Extending a lower bound as orbitals are added: 6 electrons in 5 orbitals of [CH₃CH₂···H···H]⁻ with H1 1.49 Å from C2 and 0.89 Å from H9

The reacting complex [CH₃CH₂···H···H]⁻, with H1 1.49 Å from C2 and 0.89 Å from H9, in a straight line. Bond lengths in Å: C2–H4 1.09. We keep 6 electrons in 5 localized RHF/6-31G* orbitals, and freeze the other 14. Filled in the mean field: 1 = σ(C2–H4), 2 = σ(H1–C2), 3 = σ(H1–H9). Empty: 4 = σ*(C2–H1–H9), 5 = σ*(C2–H4).

Let a_p and b_p remove an up and a down electron from orbital p, and E_pq = a_p†a_q + b_p†b_q. Then H = Σ h_pq E_pq + ½ Σ (pq|rs) (E_pq E_rs − δ_qr E_ps) is defined by these rounded integrals, with h_pq = h_qp and (pq|rs) = (qp|rs) = (rs|pq). Any others are set to zero. That can drop small repulsion integrals. With that and the rounding, this H is only a model of the active space. Energies are in millihartree.
h11 = −2281, h22 = −2166, h33 = −1814, h44 = −1410, h55 = −1454, h12 = −150, h13 = 11, h14 = −49, h15 = −205, h23 = −194, h24 = −65, h25 = −54, h34 = 206, h35 = 2, h45 = −24
(11|11) = 677, (11|22) = 411, (11|33) = 206, (11|44) = 301, (11|55) = 627, (22|22) = 586, (22|33) = 321, (22|44) = 470, (22|55) = 440, (33|33) = 587, (33|44) = 523, (33|55) = 211, (44|44) = 614, (44|55) = 319, (55|55) = 633
(12|12) = 23, (14|14) = 8, (15|15) = 152, (23|23) = 19, (24|24) = 97, (25|25) = 27, (34|34) = 121, (45|45) = 10
(11|12) = 16, (11|14) = 7, (11|15) = −10, (11|23) = −4, (11|24) = 85, (11|25) = 29, (11|34) = −47, (11|35) = −4, (11|45) = 4, (22|12) = 29, (22|13) = −5, (22|14) = 16, (22|15) = 95, (22|23) = 24, (22|24) = 62, (22|25) = 6, (22|34) = −90, (22|45) = 3, (33|12) = 11, (33|13) = −7, (33|14) = 8, (33|15) = 22, (33|23) = 22, (33|24) = −96, (33|34) = 40, (33|35) = 6, (33|45) = 7, (44|12) = 18, (44|13) = −8, (44|14) = 13, (44|15) = 59, (44|23) = 47, (44|24) = −71, (44|25) = 2, (44|34) = −65, (44|35) = 3, (44|45) = 5, (55|12) = 12, (55|14) = 5, (55|15) = 7, (55|23) = −5, (55|24) = 97, (55|25) = 19, (55|34) = −51, (55|35) = −3
(12|13) = −3, (12|14) = 13, (12|15) = 10, (12|23) = 2, (12|24) = 4, (12|25) = 20, (12|34) = −4, (12|35) = −2, (12|45) = 12, (13|14) = −2, (13|15) = −2, (13|24) = 2, (13|25) = −2, (13|45) = −2, (14|15) = 3, (14|23) = 2, (14|25) = 11, (14|34) = −4, (14|35) = −2, (14|45) = 8, (15|23) = −3, (15|24) = 35, (15|25) = −6, (15|34) = −14, (15|45) = −2, (23|24) = −26, (23|34) = −38, (24|25) = 2, (24|34) = 9, (24|45) = −3, (25|35) = −3, (25|45) = 15, (34|35) = 3, (34|45) = 2, (35|45) = −2

We have numbered the empty orbitals roughly in order of falling occupation, from a preliminary diagonalization of the whole active space. We begin with orbitals 1 to 4, dropping every term of H that has another, and then bring back orbital 5. H, E₀, the operators and the sums over orbitals always refer to the orbitals kept so far.

E₀ is the lowest energy of this finite-basis H for 6 electrons with total spin 0. ⟨H⟩ is linear in the moments γ_pq = ⟨E_pq⟩ and Γ(pq|rs) = ⟨E_pq E_rs⟩ − δ_qr γ_ps, the spin-free one- and two-electron reduced density matrices (RDMs). As H is real, we can take the state to be real, with γ_pq = γ_qp and Γ(pq|rs) = Γ(rs|pq) = Γ(qp|sr). Minimizing ⟨H⟩ over all values of the moments that meet a chosen set of necessary conditions is a semidefinite program, and gives a lower bound (the variational 2-RDM method, or bootstrap).

Our operators are the excitations E_pq, the triplet excitations M_pq = √6 b_p†a_q, the singlet pairs S_pq = b_q a_p + b_p a_q, the triplet pairs T_pq = √6 a_q a_p, the hole pairs S† and T†, and c_p = √2 a_p and c†. The square roots only clear fractions. Averaging a state over all directions of its spin leaves γ and Γ unchanged, so we always do so, for trial states too. Then γ and Γ determine the averages of our operators' products. Normal ordering gives
⟨E_pq†E_rs⟩ = δ_pr γ_qs + Γ(qp|rs)
⟨M_pq†M_rs⟩ = 3δ_pr γ_qs − Γ(qp|rs) − 2Γ(qs|rp)
⟨S_pq†S_rs⟩ = Γ(pr|qs) + Γ(ps|qr)
For holes, add 2δ_pq w_rs + 2δ_rs w_pq − δ_ps w_rq − δ_rq w_ps to each Γ(pq|rs), where w = δ − γ.

The N-representability conditions that we impose are:
- Sum rules, two for the number of electrons and one for the total spin: Σ γ_pp = 6, Σ_r Γ(pq|rr) = 5γ_pq and Σ_r Γ(pr|rq) = −γ_pq.
- Box bounds: 0 ≤ γ_pp ≤ 2, 0 ≤ Γ(pp|qq) ≤ 4, and any other γ is within ±1 and Γ within ±2.
- ⟨A†A⟩ ≥ 0 for each single operator A above.
- The square O†O has ⟨O†O⟩ ≥ 0 for every real combination O of the operators in a chosen basis, so that their moment matrix ⟨A†B⟩ is positive semidefinite. It has a block for each type of operator, and the constant 1 counts as type E. Complete blocks give the P (S, T), Q (S†, T†) and G (E, M) conditions. With only two holes, as at the start, Q alone would already be exact.

This H is small enough to diagonalize, so we do that first. To make a trial state, we take the main kets of the exact lowest state, and optimize and round their amplitudes. This trial state, which we don't normalize, gives an upper bound. In its kets, pq creates the singlet pair a_p†b_q† + a_q†b_p†, and pp creates a_p†b_p†.
ψ = 500|11 22 33⟩ − 37|11 22 44⟩ − 28|11 33 44⟩ − 3|11 22 34⟩ − 2|11 24 33⟩ − |13 22 44⟩ − |22 33 44⟩
Its energy is U ≈ −7018.245, and its correlation energy, counted from its first ket, is 14.2. The orbitals hold 2.00, 1.99, 1.99 and 0.02 electrons. By the gap we mean U minus the lower bound, and by a gain or loss a rise or fall of the lower bound. We also solve with complete blocks beforehand, and use that bound and E₀ to judge our progress and decide when to stop.

We start with the operators that come nearest to annihilating ψ, those whose ⟨A†A⟩ in ψ is under 0.1 times its average over all states with this number and spin:
Block E: all but the constant, E11, E22, E33, E41, E42 and E43
Block M: all but M41, M42 and M43
Block S: S14, S24, S34, S44
Block S†: all but S44†
Block T: T14, T24, T34
Block c: c4
Block c†: all but c4†
The bound is then −7512.

At each step we look for single operators or small groups that would rule out the current minimizer, and shortlist them, mainly by cheap estimates that use ψ. We try each candidate by solving again, and keep the one that raises the bound most per operator. Those that we show or work through are picked afterwards: the winner, and a sample that favours large gains and violations. Choices are made before rounding, and ties or very near ties are broken arbitrarily. Gains, losses and computed bounds follow from the rounded gaps, so a very small gain or loss shows as zero. Moments, matrix entries, weights and other diagnostics are each rounded from unrounded values, so they can disagree in the last digits, or show as zero when small. Numbers are computed in floating point unless they are called proved. Proved bounds are rounded outwards, and the windows between them come from the printed numbers, as do percentages. By the minimizer we mean the optimal moments, taken near their analytic centre if they aren't unique.

The dual solution is a certificate: it writes ⟨H⟩ as the bound plus nonnegative terms, such as weighted squares. A term's slack is its value in ψ, so the slacks add up to the gap and show where the bound, or ψ, falls short. In a tight certificate, an operator's square can therefore have a large weight only if the operator nearly annihilates ψ. A certificate's split into squares isn't unique, so squares that we quote in different places can come from different splits.

Step 1. The gap is 494. We try 24 candidates, and show 9.
Slack in each block or other part of the certificate, leaving out any that rounds to zero: box bounds 481, single operators 5, E 1, M 2, S 1, S† 3, c† 1.
Terms with most slack, taking at most one from each block: 121(2 + Γ(34|34)) has 224; 97(2 + Γ(24|24)) has 183.
(a) The minimizer has Γ(14|14) = −2 (0.00 in ψ; coefficient 8 in ⟨H⟩, counting every term with this moment) and Γ(14|34) = 2 (0.00 in ψ; coefficient −8 in ⟨H⟩). For A = S11†, B = S13† and C = S44†,
⟨A†A⟩ = 4 − 4γ11 + 2Γ(11|11) = 0
⟨A†B⟩ = −2γ13 + 2Γ(11|13) = 0, ⟨B†B⟩ = 2 − γ11 − γ33 + Γ(11|33) + Γ(13|31) = 0
⟨A†C⟩ = 2Γ(14|14) = −4, ⟨B†C⟩ = 2Γ(14|34) = 4, ⟨C†C⟩ = 4 − 4γ44 + 2Γ(44|44) = 4
So O = A − B + C has ⟨O†O⟩ = −12, against 3.9 in ψ.
Adding S44† would constrain Γ(34|34), Γ(24|24), Γ(24|34), Γ(14|14) and 2 more, whose box-bound terms have slack 224 + 183 + 36 + 16 + 17 = 476. It gains 494.
(b) The minimizer has Γ(14|34) = 2 (0.00 in ψ; coefficient −8 in ⟨H⟩), Γ(11|33) = 4, Γ(13|31) = −2 and Γ(44|44) = 0. For O = S44 − 0.8 S13,
⟨O†O⟩ = 2Γ(44|44) + 0.64[Γ(11|33) + Γ(13|31)] − 3.2Γ(14|34) = 0.00 + 1.28 − 6.40 = −5.12, against 1.3 in ψ.
Adding S13 would constrain Γ(14|34) and Γ(14|33), whose box-bound terms have slack 16 + 1 = 17. It gains 20.
(c) The minimizer has Γ(34|34) = −2 (−0.15 in ψ; coefficient 121 in ⟨H⟩) and Γ(33|33) = 2. For O = S44 + 0.6 S33,
⟨O†O⟩ = 2Γ(44|44) + 0.72Γ(33|33) + 2.4Γ(34|34) = 0.00 + 1.44 − 4.80 = −3.36, against 1.1 in ψ.
Adding S33 would constrain Γ(34|34), whose box-bound term has slack 224. It gains 231.
Gains from other candidates: E41 → 36; E43 → 281; M43 → 289; S11 → 20; S12 → 4; T13 → 4.
We keep S44†, which puts a singlet pair into σ*(C2–H1–H9). To see why S33† and S44† go together, note that S33†|11 22 44⟩ = S44†|11 22 33⟩. These kets have amplitudes −37 and 500 in ψ, so they cancel in S33† + 0.074 S44†. Its square averages to 0 in ψ, against 0.022 for S33† alone. The new certificate has S44† in the square of S33† + 0.8 S22† + 0.15 S23† + 0.12 S44† + …, with weight 256, and its cross terms with S44† supply all of the coefficient 121 of Γ(34|34) in ⟨H⟩.

With 1 operator added, the gap is 0.041. We stop here, and accept this gap against the 0.041 that complete blocks would leave. We try removing each operator in turn, and drop 22 that add little. We keep these, with a gap of 0.042:
Complete blocks: S†
Block E: E24
Block M: all but M11, M13, M41, M42 and M43

The sum-of-squares certificate for the conditions that we chose, rounded to rational numbers and verified in exact arithmetic, proves E₀ ≥ −7018.288.

With the trial state, we have proved −7018.288 ≤ E₀ ≤ −7018.245, a window of 0.043, or 0.30% of ψ's correlation energy. Our earlier diagonalization gave E₀ ≈ −7018.286, so the lower bound is off by 0.002 and the upper by 0.041.

Now bring back orbital 5, σ*(C2–H4). That can lower E₀, so the last lower bound need not hold.

As before, we first diagonalize H, solve with complete blocks, and make a trial state:
ψ = 200|11 22 33⟩ − 17|22 33 55⟩ − 15|11 22 44⟩ − 11|11 33 44⟩ − 4|15 24 33⟩ − 3|11 33 55⟩ − 2|12 33 55⟩ − 2|14 25 33⟩ − |11 22 34⟩ − |11 24 33⟩ + |15 22 34⟩ + |22 44 55⟩ + |33 44 55⟩
Its energy is U ≈ −7034.007, and its correlation energy, counted from its first ket, is 30. The orbitals hold 1.98, 1.99, 1.99, 0.02 and 0.02 electrons.

With the basis that we have, the bound is −9628.

No operator in the basis acts on the new orbital yet. So for as long as box bounds account for over 30% of the gap, we try whole classes of operators that do, and keep the class that gains most per operator if it closes at least a fifth of the gap. The gap is 2594.
Slack by part: box bounds 2569, single operators 5, M 10, S† 10.
The off-diagonal moments that lower the minimizer's energy most, relative to ψ, are Γ(15|22) = −2 (0.00 in ψ; coefficient 190 in ⟨H⟩), Γ(15|15) = −2 (−0.17 in ψ; coefficient 152 in ⟨H⟩) and Γ(15|44) = −2 (0.00 in ψ; coefficient 118 in ⟨H⟩).
add | gain
E15, E25, E35, E45 | 167
E15, E25, E35, E45, E51, E52, E53, E54, E55 | 992
E51, E52, E53, E54 | 154
M15, M25, M35, M45 | 1663
M15, M25, M35, M45, M51, M52, M53, M54, M55 | 2537
M51, M52, M53, M54 | 1490
S15, S25, S35, S45, S55 | 215
S15†, S25†, S35†, S45†, S55† | 1910
T15, T25, T35, T45 | 18
T15†, T25†, T35†, T45† | 12
We keep M15, M25, M35 and M45.

The gap is 931.
Terms with most slack: 152(2 + Γ(15|15)) has 278; 70(2 + Γ(15|24)) has 136.
Off the diagonal, the energy is lowered most by Γ(15|15) = −2 (−0.17 in ψ; coefficient 152 in ⟨H⟩), Γ(15|24) = −2 (−0.06 in ψ; coefficient 70 in ⟨H⟩), Γ(25|45) = −2 (0.00 in ψ; coefficient 30 in ⟨H⟩) and Γ(15|34) = 2 (0.02 in ψ; coefficient −28 in ⟨H⟩).
add | gain
E15, E25, E35, E45 | 6
E15, E25, E35, E45, E51, E52, E53, E54, E55 | 682
E51, E52, E53, E54 | 171
M51, M52, M53, M54 | 801
M51, M52, M53, M54, M55 | 874
S15, S25, S35, S45, S55 | 124
S15†, S25†, S35†, S45†, S55† | 754
T15, T25, T35, T45 | 2
T15†, T25†, T35†, T45† | 1
We keep M51, M52, M53 and M54.

The gap is 130.2.
Slack by part: box bounds 68, single operators 2, M 51, S† 9.
Terms with most slack: 34(2 + Γ(15|55)) has 68; the square of M14 − 0.4 M45 + 0.25 M25 − 0.21 M52 + … with weight 94 has 21.
Off the diagonal, the energy is lowered most by Γ(15|22) = −0.52 (0.00 in ψ; coefficient 190 in ⟨H⟩), Γ(24|33) = 0.26 (−0.02 in ψ; coefficient −192 in ⟨H⟩), Γ(15|24) = −0.75 (−0.06 in ψ; coefficient 70 in ⟨H⟩) and Γ(11|15) = 1.82 (0.00 in ψ; coefficient −20 in ⟨H⟩).
add | gain
E15, E25, E35, E45 | 0.6
E15, E25, E35, E45, E51, E52, E53, E54, E55 | 89.6
E51, E52, E53, E54 | 12.7
M55 | 73.3
S15, S25, S35, S45, S55 | 67.4
S15†, S25†, S35†, S45†, S55† | 87.8
T15, T25, T35, T45 | 0.0
T15†, T25†, T35†, T45† | 1.0
We keep M55, which flips the spin in σ*(C2–H4).

If a square averages to −v at the minimizer, forcing it up to zero should raise the bound by about kv²/2, where k is its stiffness. A new operator often gains more than that, since it allows other squares too. One extra solve gives the stiffness of every square: 1/k = gᵀ(∇²Φ)⁻¹g, where g is the gradient of that average with respect to the independent moments, and Φ = −μ Σ log det is the interior-point solver's barrier, summed over the blocks and scalar inequalities, at the central path's point with μ = gap/200. These estimates can be a poor guide, so we leave them out at steps where box bounds account for much of the gap, and out of a step's table, or its set of worked examples, if that has an estimate far above the gap.

Step 1. The gap is 56.9. We try 23 candidates, and show 9.
add | lowest eigenvector of the enlarged matrix | eigenvalue −v | eigenvector's square in ψ | k | kv²/2 | gain
E15, E34, E51 | 0.7 E24 − 0.5 E34 + 0.4 E15 + 0.4 E51 | −0.40 | 0.20 | 190 | 15 | 23.7
E15, E42 | 0.8 E15 + 0.5 E24 + 0.3 E42 | −0.26 | 0.18 | 270 | 9.1 | 16.6
E15, E42, E51 | 0.7 E24 + 0.6 E15 + 0.3 E51 + 0.3 E42 | −0.47 | 0.21 | 140 | 15 | 24.4
E51 | 0.9 E24 + 0.3 E51 | −0.21 | 0.17 | 290 | 6.4 | 10.7
M41 | 0.7 M25 − 0.5 M45 − 0.3 M14 − 0.2 M41 + … | −0.22 | 0.20 | 270 | 6.5 | 9.4
M42 | 0.9 M24 − 0.3 M15 − 0.2 M33 − 0.2 M42 + … | −0.13 | 0.13 | 920 | 7.8 | 12.5
S15† | 0.7 S15† + 0.5 S22† + 0.3 S24† − 0.3 S23† + … | −0.13 | 0.014 | 140 | 1.2 | 6.8
S55† | 0.8 S11† + 0.5 S22† + 0.2 S55† − 0.2 S23† + … | −0.17 | 0.088 | 560 | 8.1 | 10.3
T23†, T34† | 0.7 T34† + 0.7 T23† | −0.33 | 0 | 91 | 5.0 | 13.2
We keep M42, which moves an electron from σ(H1–C2) to σ*(C2–H1–H9) and flips its spin. Note that M24|11 33 44⟩ = −M42|11 22 33⟩. These kets have amplitudes −11 and 200 in ψ, so they cancel in M24 − 0.055 M42. Its square averages to 0.00060 in ψ, against 0.019 for M24 alone. The new certificate has M42 in the square of M24 − 0.49 M33 − 0.23 M15 − 0.09 M42 + …, with weight 134, and its cross terms with M42 supply 74 of the coefficient 97 of Γ(24|24) in ⟨H⟩.

Step 2. The gap is 44.4. We try 22 candidates, and show 12.
Slack by part: single operators 1.9, M 39.4, S† 3.1.
Terms with most slack: the square of M14 − 0.3 M45 + 0.23 M25 − 0.18 M12 + … with weight 121 has 16.
(a) The minimizer has Γ(15|24) = −0.61 (−0.06 in ψ; coefficient 70 in ⟨H⟩), γ11 = 1.94, γ44 = 0.09, Γ(15|51) = −0.03 and Γ(24|42) = −0.07. For O = E24 + 0.3 E51,
⟨O†O⟩ = [γ44 + Γ(24|42)] + 0.09[γ11 + Γ(15|51)] + 0.6Γ(15|24) = 0.020 + 0.172 − 0.366 = −0.174, against 0.15 in ψ.
Adding E51 would give the enlarged matrix the lowest eigenvalue −0.16, whose eigenvector's square has stiffness 390, which suggests a gain of 5.0. It gains 8.4.
(b) The minimizer has Γ(11|11) = 1.901 (1.98 in ψ), Γ(15|15) = −0.33 (−0.17 in ψ; coefficient 152 in ⟨H⟩), Γ(25|25) = −0.18 (−0.03 in ψ; coefficient 27 in ⟨H⟩), γ11 = 1.941, γ22 = 1.96, γ55 = 0.09, Γ(12|12) = −0.005, Γ(22|22) = 1.94 and Γ(55|55) = 0.05. For O = S11† + 0.5 S22† + 0.2 S55†,
⟨O†O⟩ = [4 − 4γ11 + 2Γ(11|11)] + 0.25[4 − 4γ22 + 2Γ(22|22)] + 0.04[4 − 4γ55 + 2Γ(55|55)] + 2Γ(12|12) + 0.8Γ(15|15) + 0.4Γ(25|25) = 0.038 + 0.010 + 0.150 − 0.010 − 0.264 − 0.072 = −0.148, against 0.049 in ψ.
Adding S55† would give eigenvalue −0.15 and stiffness 480, so we expect 5.4. It gains 7.3.
Gains from other candidates: E15, E34 and E51 → 21.5; E15 and E42 → 9.0; E15, E42 and E51 → 19.0; E34 and E51 → 13.9; M13 → 2.4; M41 → 8.0; S15† → 5.6; S45† → 1.1; T12† and T14† → 3.0; T23† and T34† → 7.4.
We keep E51, which moves an electron from σ(C2–H4) to σ*(C2–H4). The new certificate has E51 in the square of E24 + 0.16 E51, with weight 110, and its cross terms with E51 supply 36 of the coefficient 70 of Γ(15|24) in ⟨H⟩.

Step 3. The gap is 36.0. We try 38 candidates, and show 14.
(a) The minimizer has Γ(15|24) = −0.31 (−0.06 in ψ; coefficient 70 in ⟨H⟩), Γ(15|15) = −0.31 (−0.17 in ψ; coefficient 152 in ⟨H⟩), Γ(15|42) = −0.020 (0.008 in ψ; coefficient 70 in ⟨H⟩), γ11 = 1.94, γ44 = 0.09, γ55 = 0.09, Γ(15|51) = −0.03 and Γ(24|42) = −0.04. For O = E15 + E24 + 0.3 E51,
⟨O†O⟩ = [γ55 + Γ(15|51)] + [γ44 + Γ(24|42)] + 0.09[γ11 + Γ(15|51)] + 2Γ(15|42) + 0.6Γ(15|15) + 0.6Γ(15|24) = 0.060 + 0.050 + 0.172 − 0.040 − 0.186 − 0.186 = −0.130, against 0.083 in ψ.
Adding E15 would give eigenvalue −0.067 and stiffness 1500, so we expect 3.4. It gains 6.7.
(b) The minimizer has Γ(14|35) = −0.62 (−0.01 in ψ; coefficient −4 in ⟨H⟩) and Γ(15|15) = −0.31 (−0.17 in ψ; coefficient 152 in ⟨H⟩). For A = M15, B = M51 and C = M43,
⟨A†A⟩ = 3γ55 − 2Γ(11|55) − Γ(15|51) = 0.166
⟨A†B⟩ = −3Γ(15|15) = 0.94, ⟨B†B⟩ = 3γ11 − 2Γ(11|55) − Γ(15|51) = 5.73
⟨A†C⟩ = −2Γ(14|35) − Γ(15|34) = 0.71, ⟨B†C⟩ = −2Γ(13|45) − Γ(15|43) = 0.14, ⟨C†C⟩ = 3γ33 − 2Γ(33|44) − Γ(34|43) = 5.71
So O = A − 0.2B − 0.1C has ⟨O†O⟩ = −0.060, against 0.14 in ψ.
Adding M43 would give eigenvalue −0.14 and stiffness 200, so we expect 2.0. It gains 3.9.
(c) The minimizer has Γ(13|53) = 0.071 (0.00 in ψ; coefficient 0 in ⟨H⟩), Γ(33|33) = 1.87 (1.99 in ψ), γ33 = 1.922 and Γ(11|55) = 0.07. For O = S15† − 0.9 S33†,
⟨O†O⟩ = [2 − γ11 − γ55 + Γ(11|55) + Γ(15|51)] + 0.81[4 − 4γ33 + 2Γ(33|33)] − 3.6Γ(13|53) = 0.01 + 0.04 − 0.26 = −0.21, against 0.020 in ψ.
Adding S15† would give eigenvalue −0.17 and stiffness 15, so we expect 0.2. It gains 3.3.
Gains from other candidates: E15 and E34 → 13.1; E15, E34 and E42 → 17.1; E15 and E43 → 12.8; E23 → 0.8; E34 → 5.5; E54 → 0.1; E55 → 1.9; M13 → 1.5; M41 → 2.1; S55† → 6.2; T23† and T34† → 5.5.
We keep E15, which moves an electron from σ*(C2–H4) to σ(C2–H4). Since E15 puts an electron into the nearly full σ(C2–H4), it nearly annihilates ψ, and its square averages to only 0.016 there. The new certificate has E15 in the square of E15 + 0.72 E24 + 0.22 E51, with weight 136, and its cross terms with E15 supply 59 of the coefficient 152 of Γ(15|15) in ⟨H⟩.

Step 4. The gap is 29.25. We try 38 candidates, and show 13.
Slack by part: single operators 0.5, E 4.7, M 21.5, S† 2.6.
Terms with most slack: the square of M14 − 0.8 M45 − 0.73 M15 − 0.62 M34 + … with weight 25 has 7; the square of E15 + 0.72 E24 + 0.22 E51 with weight 136 has 5.
(a) The minimizer has Γ(14|35) = −0.61 (−0.01 in ψ; coefficient −4 in ⟨H⟩). For A = M15, B = M34, C = M43 and D = M51,
⟨A†A⟩ = 3γ55 − 2Γ(11|55) − Γ(15|51) = 0.140
⟨A†B⟩ = −2Γ(13|45) − Γ(15|43) = 0.106, ⟨B†B⟩ = 3γ44 − 2Γ(33|44) − Γ(34|43) = 0.15
⟨A†C⟩ = −2Γ(14|35) − Γ(15|34) = 0.69, ⟨B†C⟩ = −3Γ(34|34) = 0.57, ⟨C†C⟩ = 3γ33 − 2Γ(33|44) − Γ(34|43) = 5.79
⟨A†D⟩ = −3Γ(15|15) = 0.84, ⟨B†D⟩ = −2Γ(14|35) − Γ(15|34) = 0.69, ⟨C†D⟩ = −2Γ(13|45) − Γ(15|43) = 0.11, ⟨D†D⟩ = 3γ11 − 2Γ(11|55) − Γ(15|51) = 5.80
So O = A + 0.5B − 0.2C − 0.2D has ⟨O†O⟩ = −0.11, against 0.24 in ψ.
Adding M43 would give eigenvalue −0.13 and stiffness 200, so we expect 1.7. It gains 3.63.
(b) The minimizer has Γ(15|34) = 0.53 (0.02 in ψ; coefficient −28 in ⟨H⟩), γ11 = 1.95, γ44 = 0.07, γ55 = 0.07, Γ(15|15) = −0.28, Γ(15|43) = 0.04, Γ(15|51) = −0.02 and Γ(34|43) = −0.02. For O = E34 − 0.7 E15 − 0.3 E51,
⟨O†O⟩ = [γ44 + Γ(34|43)] + 0.49[γ55 + Γ(15|51)] + 0.09[γ11 + Γ(15|51)] − 1.4Γ(15|43) − 0.6Γ(15|34) + 0.42Γ(15|15) = 0.05 + 0.02 + 0.17 − 0.06 − 0.32 − 0.12 = −0.26, against 0.12 in ψ.
Adding E34 would give eigenvalue −0.18 and stiffness 240, so we expect 3.9. It gains 6.33.
Gains from other candidates: the constant → 0.68; E11 → 0.72; E42 → 3.84; E43 → 6.09; M13 → 1.08; M41 → 1.89; S25† → 0.37; S35† → 0.45; S55† → 4.73; T23† and T34† → 3.29; T24† and T34† → 3.23.
We keep E34, which moves an electron from σ*(C2–H1–H9) to σ(H1–H9). Since E34 puts an electron into the nearly full σ(H1–H9), it nearly annihilates ψ, and its square averages to only 0.011 there. The new certificate has E34 in the square of E15 + 0.8 E24 − 0.25 E34 + 0.23 E51, with weight 121, and its cross terms with E34 supply −13 of the coefficient −28 of Γ(15|34) in ⟨H⟩.

Step 5. The gap is 22.92. We try 37 candidates, and show 9.
add | eigenvector | −v | in ψ | k | kv²/2 | gain
E22 | 0.9 E15 + 0.4 E24 + 0.2 E51 + 0.07 E22 + … | −0.021 | 0.039 | 1900 | 0.42 | 1.05
E42 | 0.7 E15 + 0.6 E24 + 0.2 E51 + 0.1 E42 + … | −0.034 | 0.025 | 6500 | 3.8 | 3.99
E55 | 0.8 E24 − 0.4 E34 + 0.4 E55 + 0.1 E51 + … | −0.011 | 0.029 | 1900 | 0.11 | 0.54
M13 | 0.7 M13 + 0.6 M25 + 0.4 M35 + 0.09 M24 + … | −0.34 | 0.033 | 5.8 | 0.34 | 1.38
M41 | 0.7 M45 − 0.5 M25 − 0.3 M14 + 0.1 M41 + … | −0.062 | 0.11 | 510 | 1.0 | 2.12
S15† | 0.7 S15† − 0.5 S33† − 0.4 S23† + 0.1 S11† + … | −0.17 | 0.002 | 17 | 0.25 | 3.14
S35† | 0.7 S33† − 0.5 S23† + 0.4 S35† + 0.3 S34† + … | −0.0069 | 0.0061 | 1100 | 0.03 | 0.15
S55† | 0.8 S11† + 0.5 S22† − 0.2 S23† + 0.2 S55† + … | −0.10 | 0.039 | 910 | 4.6 | 4.43
T23†, T34† | 0.8 T34† + 0.6 T23† | −0.090 | 0 | 170 | 0.69 | 2.29
We keep S55†, which puts a singlet pair into σ*(C2–H4). Note that S11†|22 33 55⟩ = S55†|11 22 33⟩. These kets have amplitudes −17 and 200 in ψ, so they cancel in S11† + 0.085 S55†. Its square averages to 0.00001 in ψ, against 0.029 for S11† alone. The new certificate has S55† in the square of S11† + 0.46 S22† + 0.23 S24† + 0.14 S55† + …, with weight 75, and its cross terms with S55† supply 42 of the coefficient 152 of Γ(15|15) in ⟨H⟩.

Step 6. The gap is 18.49. We try 36 candidates, and show 6.
add | eigenvector | −v | in ψ | k | kv²/2 | gain
E12 | 0.7 E34 − 0.6 E12 − 0.3 E24 + 0.2 E15 + … | −0.019 | 0.015 | 370 | 0.07 | 0.15
E13 | 0.8 E24 + 0.5 E13 − 0.2 E34 + 0.2 E15 + … | −0.016 | 0.018 | 360 | 0.05 | 0.16
E42 | 0.7 E15 + 0.7 E24 + 0.2 E51 + 0.1 E42 + … | −0.029 | 0.018 | 7400 | 3.1 | 3.38
S15† | 0.7 S15† − 0.5 S33† − 0.5 S23† + 0.09 S24† + … | −0.11 | 0.001 | 11 | 0.07 | 1.52
S45† | 0.8 S33† + 0.4 S12† − 0.3 S13† + 0.2 S45† + … | −0.067 | 0.062 | 230 | 0.52 | 1.34
T23†, T34† | 0.8 T34† + 0.6 T23† | −0.051 | 0 | 300 | 0.39 | 1.47
We keep E42, which moves an electron from σ(H1–C2) to σ*(C2–H1–H9). Note that E24|11 33 44⟩ = E42|11 22 33⟩. These kets have amplitudes −11 and 200 in ψ, so they cancel in E24 + 0.055 E42. Its square averages to 0.0019 in ψ, against 0.0079 for E24 alone. The new certificate has E42 in the square of E15 + 0.81 E24 − 0.35 E34 + 0.1 E42 + …, with weight 100, and its cross terms with E42 supply 20 of the coefficient 70 of Γ(15|24) in ⟨H⟩.

In tables, O combines the new operators, and perhaps some already in the basis, so that its square has a negative average at the minimizer.

Steps 7 to 11, showing only what we keep:
step | gap | add | O | ⟨O†O⟩ | in ψ | gain
7 | 15.11 | M43 | M35 + 0.6 M34 − 0.1 M43 | −0.055 | 0.018 | 1.80
8 | 13.31 | E43 | E15 − 0.7 E34 + 0.2 E51 − 0.15 E43 | −0.026 | 0.041 | 1.54
9 | 11.77 | S15† | S15† − S23† | −0.18 | 0.002 | 0.90
10 | 10.87 | E11, E33, E44, E55 | E55 − 0.9 E44 + 0.6 E11 − 0.6 E33 | −0.073 | 0.018 | 5.30
11 | 5.57 | S45† | S12† + 0.3 S11† + 0.1 S45† | −0.010 | 0.011 | 1.04

With 23 operators added, the gap is 4.53. We stop here to keep the program small. We try removing each operator in turn, and drop M53, which adds little. The gap is then 4.55.

The sum-of-squares certificate for the conditions that we chose, rounded to rational numbers and verified in exact arithmetic, proves E₀ ≥ −7038.56. These are some of its main squares:
weight | operator | slack
382 | E15 − 0.1 E33 + 0.1 E11 + 0.1 E24 + … | 0.33
231 | S33† + 0.49 S23† + 0.27 S22† − 0.1 S24† + … | 0.09
166 | S22† + 0.2 S12† − 0.17 S23† + 0.13 S24† + … | 0.27
104 | E24 + 0.83 E55 − 0.63 E44 + 0.6 E11 + … | 0.82
101 | M15 − 0.27 M22 − 0.21 M44 − 0.16 M12 + … | 0.24
The sum E11 + E55 counts the electrons in σ(C2–H4) and σ*(C2–H4) together, and that number fluctuates much less than its parts: its variance is 0.0011 in ψ, against 0.031 for E55 alone.

With the trial state, we have proved −7038.56 ≤ E₀ ≤ −7034.00, a window of 4.56, or 15% of ψ's correlation energy. Our earlier diagonalization gave E₀ ≈ −7034.34, so the lower bound is off by 4.22 and the upper by 0.34.

Here is a summary, with the gaps that complete blocks would leave, alone and with the T1 and T2 conditions (⟨O†O + OO†⟩ ≥ 0 for every cubic O):
orbitals | operators kept | gap | with P, Q and G | with T1 and T2 too
4 | 22 | 0.042 | 0.041 | 0.041
5 | 44 | 4.55 | 1.473 | 0.337